The scattering length of the potential e^(−r) + 10e^(−6r) in the s wave, bounded by its Born series

In the continuum in three dimensions, H = −∇² + g v(r) (ħ = 1, mass ½), with v(r) = e^(−r) + 10e^(−6r). At zero energy and ℓ = 0 the radial function R approaches 1 − a/r. How tightly do N Born terms confine a at g = −1.01 and g = 15, and what changes with v multiplied by e^(−r)?

Bounds are rounded outwards (lower ones down, upper ones up), as is the limit on the eigenvalues x, but coefficients in formulas go to the nearest. Percentages, except shares of μ, come from the printed numbers.

Expand r R = Σ(−g)ⁿfₙ from the free solution f₀ = r. Later orders are bounded and solve −fₙ₊₁″ = v fₙ with fₙ₊₁(0) = 0. Then a = m₀g − m₁g² + m₂g³ − …, with mₙ = fₙ₊₁(∞).

v f₀ = r e^(−r) + 10r e^(−6r)
f₁ = 113/54 − (2 + r)e^(−r) − (5/54 + 5r/18)e^(−6r)
m₀ = 113/54 ≈ 2.092593
v f₁ = 113e^(−r)/54 − (2 + r)e^(−2r) + 565e^(−6r)/27 − (1085/54 + 185r/18)e^(−7r) − (25/27 + 25r/9)e^(−12r)
f₂ = 3852035/2667168 − 113e^(−r)/54 + (3/4 + r/4)e^(−2r) − 565e^(−6r)/972 + (8705/18522 + 185r/882)e^(−7r) + (25/2592 + 25r/1296)e^(−12r)
m₁ = 3852035/2667168 ≈ 1.444242
m₂ ≈ 1.110108, m₃ ≈ 0.8702170, m₄ ≈ 0.6852352, m₅ ≈ 0.5401717, m₆ ≈ 0.4259373

These are moments of a positive measure μ on the eigenvalues x of the Birman–Schwinger kernel K = √v (−∇²)⁻¹ √v, and a = ∫ g dμ/(1 + gx). Here Tr K = 23/18 ≈ 1.2778 and Tr K² = 21421/31752 ≈ 0.67463, which exceeds each x², so 0 < x < 1/1.21. For g > −1.21, Jensen's inequality for dμ shows that (113g/54)/(1 + 0.690169g) is below a for repulsion and above it for attraction. For x dμ it gives a ≤ 113g/54 − 1.44424g²/(1 + 0.768644g). For (1 − 1.21x)dμ, whose mean is (m₁ − 1.21m₂)/(m₀ − 1.21m₁) ≈ 0.292734, it gives a ≥ 0.534321g/(1 + 0.292734g) + 1.55827g/(1 + 100g/121). With m₀m₂ − m₁² ≈ 0.23717, m₀m₃ − m₁m₂ ≈ 0.21775 and m₁m₃ − m₂² ≈ 0.024464, the two-point Gauss rule sharpens the first formula to (113g/54 + 0.476963g²)/(1 + 0.918098g + 0.103148g²). Decimals are shown rounded, while these formulas, the Born sums and the bounds use unrounded ones. The tables use such rules for N moments, fixing nodes at the ends of the range as needed (Radau, Lobatto), and gaps are relative to a as found by direct integration.

At g = −1.01 the sector has no bound state, since 1.01 < 1.21:
N | Born sum | lower | upper | gap
1 | −2.114 | −12.79 | −2.11 | 116%
2 | −3.587 | −11.03 | −6.97 | 44%
3 | −4.731 | −10.29 | −8.70 | 17%
4 | −5.636 | −9.82 | −9.143 | 7.4%
5 | −6.356 | −9.29 | −9.1713 | 1.3%
6 | −6.930 | −9.1830 | −9.173428 | 0.10%
7 | −7.386 | −9.17379 | −9.1734893 | 0.0033%
Direct integration (uncertified) gives −9.1734915, so the four-term sum misses by 39% and the Gauss rule by 0.33%.

At g = 15 the series diverges, its radius being below m₀/m₁ ≈ 1.449:
N | Born sum | lower | upper | gap
1 | 31.39 | 2.34 | 31.4 | 752%
2 | −293.6 | 2.76 | 7.14 | 113%
3 | 3453 | 3.23 | 5.46 | 58%
4 | −40600 | 3.65 | 4.92 | 33%
5 | 479700 | 3.68 | 4.00 | 8.3%
6 | −5673000 | 3.842 | 3.98 | 3.6%
7 | 6.710×10⁷ | 3.844 | 3.8693 | 0.66%
Direct integration (uncertified) gives 3.8625, so the upper bound has 83% of the slack at N = 4.

With v multiplied by e^(−r):
v f₀ = r e^(−2r) + 10r e^(−7r)
f₁ = 423/1372 − (1/4 + r/4)e^(−2r) − (20/343 + 10r/49)e^(−7r)
m₀ = 423/1372 ≈ 0.3083090
m₁ ≈ 0.07309488, m₂ ≈ 0.02004372, m₃ ≈ 0.005654633
Now Tr K = 89/196 ≈ 0.45408 and Tr K² = 543601/6223392 ≈ 0.087348, so 0 < x < 1/3.3. For g > −3.3, 0.101947g/(1 + 0.103592g) + 0.206362g/(1 + 10g/33) ≤ a ≤ 423g/1372 − 0.0730949g²/(1 + 0.274215g). At g = −1.01 that is −0.41535 ≤ a ≤ −0.41451, around the integrated −0.4148593, a gap of 0.20% instead of 17%. The Gauss rule (423g/1372 + 0.0294347g²)/(1 + 0.332554g + 0.0138313g²) gives a ≤ −0.4148535. Numerically, the largest x is 1/3.514 instead of 1/1.268, and its share of μ 79% instead of 85%.